Is there a gap in a chain of 3 species with biased exchange?

Each site of an infinite chain has the states |0⟩, |1⟩, |2⟩, and H = Σhᵢ, where hᵢ acts on 2 consecutive sites as P₁ + P₂ + P₃ + (1/4)P₄, with orthogonal projectors on
P₁: 3|01⟩ − |10⟩
P₂: |02⟩ − 4|20⟩
P₃: |12⟩ − 2|21⟩
P₄: the span of |11⟩, |22⟩
Bound Δ, the infimum of the positive spectrum over all finite defects and domain walls between zero-energy states.

All bounds are rounded outwards (lower ones down, upper ones up). The percentage width comes from the printed bounds, as does the percentage after “at least”, which is rounded down.

The moves conserve the counts N(1) and N(2). Up to period 3, the repeating pattern on which no term acts is 0.

Upper bounds. H maps a finite defect in such patterns only to other shapes and positions of it, and any positive level among these is at least Δ (z is the Bloch phase per step, tried at ±1). A search of hundreds of defects for low levels gave these examples:
- …000 2 000… only hops, in steps of 1. On it 17H = 17 − 4z − 4z⁻¹. At z = 1 this is 9/17.
- …000 1 000… only hops, in steps of 1. On it 10H = 10 − 3z − 3z⁻¹. At z = 1 this is 2/5.

On 3 sites, h₁+h₂ splits the strings on which it acts into connected classes:
001 010 100: [[9,−3,0], [−3,10,−3], [0,−3,1]]/10, eigenvalues 0, 7/10, 13/10
002 020 200: [[1,−4,0], [−4,17,−4], [0,−4,16]]/17, eigenvalues 0, 13/17, 21/17
011 101 110: [[23,−6,0], [−6,20,−6], [0,−6,7]]/20, characteristic polynomial 400x³ − 1000x² + 689x − 107, eigenvalues 0.219, 0.863, 1.42
012 021 102 120 201 210: [[187,−68,−51,0,0,0], [−68,146,0,0,−40,0], [−51,0,27,−40,0,0], [0,0,−40,194,0,−68], [0,−40,0,0,313,−51], [0,0,0,−68,−51,153]]/170, characteristic polynomial x(x − 2)(425x² − 850x + 351)², eigenvalues 0, (85 − √1258)/85 (×2), (85 + √1258)/85 (×2), 2
022 202 220: [[21,−16,0], [−16,68,−16], [0,−16,81]]/68, characteristic polynomial 4624x³ − 11560x² + 8125x − 1317, eigenvalues 0.231, 0.902, 1.37
111 (and 1 more with this spectrum): 1/2
112 121 211 (and 1 more with this spectrum): [[9,−8,0], [−8,20,−8], [0,−8,21]]/20, characteristic polynomial 400x³ − 1000x² + 661x − 93, eigenvalues 0.192, 0.804, 1.50

A short certificate, checked exactly, is M = 0.55{h₁,h₂} + 0.45{h₂,h₃} + {h₁,h₃} + ΣᵢΣ_P aᵢ(P) g(P) Pᵢ ≥ 0, where h = Σg(P) P:
projector | g | a₁, a₂, a₃ | g − Σa
P₁ | 1 | 0.15, 0.45, 0.07 | 0.33
P₂ | 1 | 0.05, 0.5, 0.12 | 0.33
P₃ | 1 | 0.2, 0.3, 0.17 | 0.33
P₄ | 1/4 | 0.08, −0.2, 0.04 | 0.33
The anticommutators have total weight 1 at each distance up to 2, as in H², and farther terms commute and have products ≥ 0. So the translates of M add up to at most H² − 0.33H, and Δ ≥ 0.33.

Lower bounds. Let εₘ be the least nonzero level of m consecutive terms with open ends. Terms more than 1 apart commute, so their products are ≥ 0, and ‖h‖ ≤ 1. Squaring the block and adding its translates, as Knabe did, then gives Δ ≥ (mεₘ − 1)/(m − 1). Gosset and Mozgunov's weights j(m + 1 − j) on the terms give (28/27)(ε₆ − 3/28) at m = 6. More flexibly, a semidefinite program makes Σᵢⱼhᵢhⱼ/(m − |i − j|) − γΣhᵢ/m + Y⊗1 − 1⊗Y ≥ 0 on the block, where Y acts on the excited states of m − 1 terms, within each class of strings that they connect. Over all translates Y cancels and only distant products are missing, so H² ≥ γH and Δ ≥ γ.
m | largest matrix | εₘ ≥ | in the class of | Knabe | Gosset–Mozgunov | unknowns in Y | γ | seconds
2 | 6 | 0.1923 | 112 | none | none | 5 | 0.301 | 0.05
3 | 12 | 0.2039 | 0112 | none | none | 47 | 0.399999 | 0.08
4 | 30 | 0.2095 | 00112 | none | 0.0113 | – | not run | 0.02
5 | 90 | 0.2110 | 000112 | 0.0137 | 0.0745 | – | not run | 0.06
6 | 210 | 0.2114 | 0000112 | 0.0536 | 0.108 | – | not run | 0.2

What mattered at m = 3. Each version of that inequality is limited by a worst block state (uncertified), whose products at distance 0, 1, … add up to about the best γ, in units of its energy. With Y = 0 it has 63, 25, 12% of its energy on successive terms, whereas Y forces equal shares.
version | % of its energy in the leading parts of h | products by distance | γ
Y = 0 | P₄: 68, P₁: 20, P₃: 12, the rest: <1 | 0.490, −0.376, 0.001 | 0.114
no products beyond distance 1 | P₃: 56, P₄: 44 | 0.667, −0.364 | 0.302
full | P₁: 100 | 1.000, −0.600, ≈0 | 0.399999

So 0.399999 ≤ Δ ≤ 2/5, a width of under 0.001% of the upper bound. The level ε₆ ≤ 0.2115, with 91, 8, 1, <1, <1, ≈0% of its energy on successive terms, lies at least 47% below Δ: the ends put it inside the bulk gap.